Ground-state phase diagram of the lattice gas on the rectangular lattice

The infinite rectangular lattice consists of the integer points (x, y), with metric R² = x² + 2y². Each site has an occupation n = 0 or 1, and H = Σ V nᵢnⱼ + Σ W nᵢnⱼnₖ − Σ μ nᵢ, counting each pair once, with couplings labelled by symmetry class. W acts on every image of the right triangle (0,0), (1,0), (0,1) (4 per site).

class | R² | example | pairs per site
1 | 1 | (0,0) to (1,0) | 1
2 | 2 | (0,0) to (0,1) | 1

Bound the ground-state energy per site, E₀, for all real V₁, V₂, W and μ.

With spatial averages θ = ⟨n⟩, P = ⟨nᵢnⱼ⟩ and T = ⟨nᵢnⱼnₖ⟩, the energy per site is E = −μθ + V₁P₁ + V₂P₂ + 4WT. An inequality that holds in every state of a small cluster can be averaged over all the cluster's symmetry images. That makes it a linear constraint on these moments in any configuration, periodic or not. Below, a, b, c, … are the values on a cluster's sites, in order, and brackets give the classes of their pairs.

On the pair a (0,0), b (0,1) [in class 2], L₁ = ⟨(1−a)(1−b)⟩ = 1 − 2θ + P₂ ≥ 0.
On (0,0), (1,0) [in class 1], L₂ = ⟨(1−a)(1−b)⟩ = 1 − 2θ + P₁ ≥ 0.
On the right triangle a (0,0), b (1,0), c (0,1) [ac in class 2; abc in T], L₃ = ⟨ac(1−b)⟩ = P₂ − T ≥ 0.
On (0,0), (1,0), (0,1) [ab in class 1; abc in T], L₄ = ⟨ab(1−c)⟩ = P₁ − T ≥ 0.
On (0,0), (1,0), (0,1) [ab in class 1; ac in 2; abc in T], L₅ = ⟨a(1−b)(1−c)⟩ = θ − P₁ − P₂ + T ≥ 0.
On the rectangle a (0,0), b (1,0), c (0,1), d (1,1), add these lines, whose means follow the arrows:
  −(a + b + c + d) → −4θ
  abc + abd + acd + bcd → 4T
Over 2⁴ states the least sum is −2, so L₆ = 1 − 2θ + 2T ≥ 0.

These, with the obvious T ≥ 0, enclose a polytope with 6 vertices. As E is linear, its least value at a vertex bounds E₀ from below.

vertex | k with Lₖ = 0 | θ | P₁ | P₂ | T | E
I | 1, 2, 3, 4, 5 | 1 | 1 | 1 | 1 | V₁ + V₂ + 4W − μ
II | 3, 4, 5 | 0 | 0 | 0 | 0 | 0
III | 1, 3, 5, 6 | 1/2 | 1/2 | 0 | 0 | (V₁ − μ)/2
IV | 2, 4, 5, 6 | 1/2 | 0 | 1/2 | 0 | (V₂ − μ)/2
V | 1, 2, 3, 4, 6 | 1/2 | 0 | 0 | 0 | −μ/2
VI | 1, 2, 5, 6 | 3/4 | 1/2 | 1/2 | 1/4 | (2V₁ + 2V₂ + 4W − 3μ)/4

Periodic structures realize these:
I: the full lattice.
II: the empty lattice.
III: particles only where y ≡ 0 mod 2 (2-site cell).
IV: particles only where x ≡ 0 mod 2 (2-site cell).
V: particles only where x + y ≡ 0 mod 2 (2-site cell).
VI: vacancies only where 2x + y ≡ 0 mod 4 (4-site cell).

As all 6 are realized, the bound is always exact. A realized vertex is a ground state wherever no adjacent vertex (in brackets) is lower, for example:
IV: 2V₁ + V₂ + 8W ≥ μ (I), μ ≥ V₂ (II), V₁ ≥ V₂ (III), V₂ ≤ 0 (V), 2V₁ + 4W ≥ μ (VI).
V: 2V₁ + 2V₂ + 8W ≥ μ (I), μ ≥ 0 (II), V₁ ≥ 0 (III), V₂ ≥ 0 (IV), 2V₁ + 2V₂ + 4W ≥ μ (VI).
VI: 2V₁ + 2V₂ + 12W ≥ μ (I), μ ≥ 2V₂ + 4W (III), μ ≥ 2V₁ + 4W (IV), μ ≥ 2V₁ + 2V₂ + 4W (V).

The last table starts from the box in which each moment has its own range, and admits the Lₖ by cluster size. It counts the region's vertices and those that a structure realizes. The searches whose results were kept took 0.02 s, with candidate clusters and inequalities already listed.

inequalities | vertices | realized | relative volume
none | 16 | 2 | 154
up to 2 sites | 16 | 3 | 102
up to 3 sites | 6 | 5 | 1.07
up to 4 sites | 6 | 6 | 1.00